Exactly solvable pieces for the mixed-spin (1, 1/2) Heisenberg model on the triangle-decorated PtS net, J = (−1, 1/2, 2/3)

Spins 1 (A and B sites) and 1/2 (C sites) sit on the infinite PtS net with an extra site joined to both ends of every bond. Its 3D cell has twelve sites (A1, A2, B1, B2, C1 to C8), and B1(0,−1,0) is B1 shifted by (0,−1,0) cells. Each cell's 24 bonds form three symmetry classes:
class 1, J₁ = −1: A1–B1, A1–B1(0,−1,0), A1–B2(0,0,1), A1–B2(0,−1,1), A2–B1, A2–B1(−1,0,0), A2–B2, A2–B2(−1,0,0) (original bonds, making a connected net)
class 2, J₂ = 1/2: A1–C2(0,−1,1), A1–C4, A1–C6, A1–C7, A2–C1, A2–C3, A2–C5(−1,0,0), A2–C8 (making four-arm stars)
class 3, J₃ = 2/3: B1–C1, B1–C3(1,0,0), B1–C6(0,1,0), B1–C7, B2–C2, B2–C4(0,0,−1), B2–C5, B2–C8 (making four-arm stars)
H = Σ J Sᵢ·Sⱼ counts each bond once, with ħ = 1. Bound the ground-state energy per site, e.

Decimal bounds are rounded outwards (lower ones down, upper ones up). Gaps and percentages come from the printed numbers.

Let cₖ be the mean of ⟨S·S⟩ over class k. The classes have 2/3, 2/3 and 2/3 bonds per site, so e = −(2/3)c₁ + (1/3)c₂ + (4/9)c₃. An operator inequality on a small piece, averaged over its symmetry copies, constrains c₁, c₂ and c₃ in any state. Minimizing e under such constraints gives a lower bound. A piece's sites are numbered as listed, and a sum of spins shares its letter with its quantum number.

Single bonds allow −2 ≤ c₁ ≤ 1 for spins 1 and 1 and −1 ≤ c₂, c₃ ≤ 1/2 for spins 1/2 and 1, so e ≥ −13/9, with the optimum c = (1, −1, −1).

Stars.
(a) On the two-arm star {C1, A2, B1}, K = S₂+S₃ and T = S₁+K give S₁·K = (1/2)T(T+1) − (1/2)K(K+1) − 3/8, with minimum −3/2 at (K, T) = (2, 3/2) (next −1 at (1, 1/2), then 0 at (0, 1/2)). Its bonds 1–2 (class 2) and 1–3 (class 3) give c₂ + c₃ ≥ −3/2, which the last optimum's −2 violates.
(b) On the four-arm star {B1, C1, C7, C3(1,0,0), C6(0,1,0)}, K = S₂+S₃+S₄+S₅ and T = S₁+K give S₁·K = (1/2)T(T+1) − (1/2)K(K+1) − 1, with minimum −3 at (K, T) = (2, 1) (next −2 at (1, 0), then −1 at (1, 1) and (2, 2)). Its four bonds of class 3 give 4c₃ ≥ −3, which the last optimum's −4 violates.
By c₁ ≤ 1, (a) and (b), e = (2/3)(−c₁) + (1/3)(c₂ + c₃) + (1/36)(4c₃) ≥ −2/3 − 1/2 − 1/12 = −5/4, now at c = (1, −3/4, −3/4).

Simplices gain nothing, as c = (1, −3/4, −3/4) still satisfies the one inequality kept for these pieces: c₁ + c₂ + c₃ ≥ −2, from equal weights on the triangle {C1, A2, B1}.

Complete multipartite pieces gain nothing, as c = (1, −3/4, −3/4) still satisfies the one inequality kept for these pieces: 4c₁ ≥ −6, from equal weights on the square {A1, A1(0,1,0), B1, B2(0,0,1)} (opposite corners first).

Pieces with weighted inner bonds.
(c) On the triangle {C1, A2, B1}, K = S₂+S₃ and T = S₁+K give 4S₁·K + S₂·S₃ = 2T(T+1) − (3/2)K(K+1) − 7/2, with minimum −5 at (K, T) = (1, 1/2) and (2, 3/2) (next −2 at (0, 1/2), then 1 at (1, 3/2)). Its bonds 2–3 (class 1), 1–2 (class 2) and 1–3 (class 3), counted with their weights, give c₁ + 4c₂ + 4c₃ ≥ −5, which the last optimum's −5 just meets.
They gain nothing, as c = (1, −3/4, −3/4) still satisfies all 27 inequalities kept for these pieces. The others aren't listed here.

Trial states give upper bounds.
Put C1, C2, C3, C4, C5, C6, C7 and C8 down and A1, A2, B1 and B2 up in every cell. Then 0 of 8, 8 of 8 and 8 of 8 bonds are antiparallel, so c = (1, −1/2, −1/2) and e ≤ −19/18 < −1.0555.
On each antiparallel bond, with i up and j down, now apply exp(−2iθ SˣᵢSʸⱼ), and write s = sin θ, u = cos θ. These gates commute, and a partner of spin S shortens a site's mean spin by u^(2S). Summing 2S over a site's partners gives m = 4. With g = uᵐ⁻¹, a gated bond's ⟨S·S⟩ is multiplied by gᵢgⱼ + s(gᵢ + gⱼ), and any other's by u^(2S) for each partner that its ends don't share:
  c₁ = u⁶
  c₂ = −(1/2)u⁶ − su³
  c₃ = −(1/2)u⁶ − su³
At s = 0.12, c ≈ (0.9574, −0.5961, −0.5961) and e ≤ −1.1019.

Each row keeps the pieces above it, except in the last column. Gaps run from the exact fractions above to the −1.1019 of the gated state, relative to its magnitude.
pieces added | inequalities kept for these pieces (the strongest for each left side) | e ≥ | gap | e ≥ from these and single bonds
single bonds | 6 | −1.4445 | 31% | −1.4445
stars | 14 | −1.2500 | 13% | −1.2500
simplices | 1 | −1.2500 | 13% | −1.4445
complete multipartite pieces | 1 | −1.2500 | 13% | −1.4445
pieces with weighted inner bonds | 27 | −1.2500 | 13% | −1.2778
The last column also rests on:
  for pieces with weighted inner bonds, e = (3/4)(−c₁) + (1/9)c₃ + (1/12)(c₁ + 4c₂ + 4c₃) ≥ −3/4 − 1/9 − 5/12 = −23/18
Of the inequalities kept in all rows together, 38 aren't printed above, as no bound in the table needs them.

So −1.2500 ≤ e ≤ −1.1019. The gated state leaves slack 0.0426 in c₁ ≤ 1, 0.3078 in (a) and 0.6156 in (b). Multiplied by 2/3, 1/3 and 1/36, that is 19%, 69% and 12% of the gap of 0.1481. With e ≤ −1.1019, single bonds and the lettered inequalities force c₁ ≥ 0.802; c₂ ≤ −0.305; −0.750 ≤ c₃ ≤ −0.229.